A donor in a parabolic dot and a magnetic field

The confinement has ω_x = 4, ω_y = 4 and ω_z = 4, and B = 0.25 lies along z. In effective atomic units and without spin, H = ½(p + A)² + 8x² + 8y² + 8z² − 1/r, with A = (−0.125y, 0.125x, 0). Enclose E, the lowest level with L_z = m = −3 and even parity under z → −z, in the 3D continuum.

Bounds, including intermediate ones, are rounded outwards (lower ones down, upper ones up). Gaps and percentages come from the printed numbers.

In this sector H = H₀ − 1/r with H₀ = ½p² + 8.0078125ρ² + 8z² − 0.375, where ρ² = x² + y². Its transverse frequency is 4.002. Its spectrum in the sector starts at E₀ = 4·4.002 + 0.5·4 − 0.375 ≈ 17.63.

Dropping the harmonic terms leaves the Coulomb level n = 4, so E ≥ −1/32 − 0.375. By the diamagnetic inequality, 0.11(p + A)² − 1/r ≥ −0.5/0.22. The rest of H is at least 15.610, so E ≥ 13.337. The tangent 8.0078125ρ² ≥ 11.945 − 4.455/ρ² turns |m| = 3 into 0.3 and n into 1.3, so dropping the well in z, E ≥ 11.274. Giving 0.029p² to the attraction puts its level n = 4 at −0.03125/0.058. Then H₀ − 0.029p² starts at 18.008·√0.942 − 0.375 ≥ 17.102. Together, E ≥ 16.563. From above, the trial function r³ e^(−λr) with nℓ = 4f has ⟨H⟩ = 0.5λ² − 0.25λ − 0.375 + (5765/32)/λ², and λ = 4.4 gives E ≤ 17.511.

To prove E ≥ ε, show that H − ε has no negative eigenvalue. For a share t of the kinetic energy, write H − ε = [t(p² + λ²)/2 − 1/r] + W. The bracket is diagonal in the Sturmians, which are Coulomb functions with the common exponent λ and ⟨1/r⟩ = 1. Its entries are tλn − 1, with n = radial nodes + ℓ + 1, so only the first few are negative. If W ≥ 0, then W ≥ WP(PWP)⁻¹PW for any projector P (Aronszajn), and with P on a few Sturmians that leaves a finite matrix. For one function φ, with w = ⟨s, Wφ⟩ on each Sturmian s, the determinant changes sign, so that one negative eigenvalue is lifted, if ⟨φ, Wφ⟩ + Σw²/(tλn − 1) < 0. Sturmians left out of a table have w = 0.

Take t = 0.0483, λ = 5 and ε = 16.588. Then H₀ − 0.02415p² starts at 18.008·√0.9517 − 0.375 ≥ 17.192. That is at least ε + tλ²/2 = 17.19175, so W ≥ 0. For the single Sturmian φ with nℓ = 4f,
  Wφ = [19.034/r − 29.463 + 8.0078125ρ² + 8z²]φ.
The table has each operator's element between s and φ at λ = 1. By scaling, w is their sum with the weights −29.463/5 = −5.8926, 8.0078125/5³ = 0.0640625 and 8/5³ = 0.064, plus 19.034 for s = φ.
s (nℓ) | overlap | ρ² | z² | w | tλn − 1 | w²/(tλn − 1)
4f | 4 | 80 | 10 | 1.229 | −0.034 | −44.42
5f | −√2 | −60√2 | −15√2/2 | 2.219 | 0.2075 | 23.73
6f | 0 | 40 | 5 | 2.883 | 0.449 | 18.51
6h | 0 | −8√5 | 8√5 | −0.001118 | 0.449 | 2.8e-6
7f | 0 | −4√30/3 | −√30/6 | −0.5263 | 0.6905 | 0.4011
7h | 0 | 4√15/3 | −4√15/3 | 3.227e-4 | 0.6905 | 1.5e-7
The last column and ⟨φ, Wφ⟩ = 1.229 add up to −0.55 < 0. That lifts the bracket's only negative entry, so E ≥ 16.588.

Now P takes all Sturmians with n ≤ N. The upper bound is Rayleigh–Ritz's in the same shells, with its own λ, and both are checked in interval arithmetic.
N | functions | λ | t | lower | upper | gap/binding | seconds, given λ
4 | 1 | 5 | 0.0483 | 16.588 | 17.53 | 0.91 | 0.01
5 | 2 | 6.5 | 0.03453 | 16.589 | 16.86 | 0.26 | 0.01
6 | 4 | 5.5 | 0.04296 | 16.5919 | 16.669 | 0.074 | 0.02
8 | 9 | 5.5 | 0.04295 | 16.5922 | 16.609 | 0.016 | 0.02
10 | 16 | 8 | 0.02534 | 16.592307 | 16.59331 | 9.6e-4 | 0.02
13 | 30 | 8 | 0.02534 | 16.592307 | 16.592409 | 9.8e-5 | 0.03
17 | 56 | 8 | 0.02533 | 16.5923999 | 16.59240240 | 2.4e-6 | 0.04
23 | 110 | 12 | 0.012 | 16.59240236665 | 16.59240236692 | 2.6e-10 | 0.03
With E₀ ≈ 17.632810593582, the binding energy obeys 1.04040822666 ≤ E₀ − E ≤ 1.04040822694, and relative gaps use its lower end. The earlier lower bounds fall short of the best upper one by 1630% (free atom), 313% (diamagnetic inequality), 511% (tangent), 2.8% (shared kinetic energy) and 0.42% (one-function projection).

Keeping only the lowest angular momenta, at N = 13 and the same λ, with t searched afresh:
max ℓ | its weight in ψ at N = 23 (uncertified) | lower | upper
3 | 0.999999976 | 16.592307 | 16.592409
5 | 2.4e-8 | 16.592307 | 16.592409
7 | <1e-12 | 16.592307 | 16.592409
9 | <1e-12 | 16.592307 | 16.592409

The best Ritz function's moments (uncertified), with the first trial's in brackets, are ⟨1/r⟩ ≈ 1.05 (1.10), ⟨ρ²⟩ ≈ 0.971 (1.03) and ⟨z²⟩ ≈ 0.121 (0.129).

Other levels, bounded the same way:
sector | level | lower | upper | level − E ≥ | ≤
m = 0, even in z | 1 | 3.5719 | 3.5721 | −13.0206 | −13.0203
m = 0, odd in z | 1 | 8.4600 | 8.4602 | −8.1325 | −8.1322
m = −1, even in z | 1 | 8.3369 | 8.3370 | −8.2556 | −8.2554

Varying a factor on the confining frequencies:
factor | E₀ | binding at least | at most
0.3 | 5.051 | 0.5750 | 0.5751
0.7 | 12.24 | 0.8720 | 0.8721
1 | 17.63 | 1.0404 | 1.0405
1.4 | 24.83 | 1.2293 | 1.2294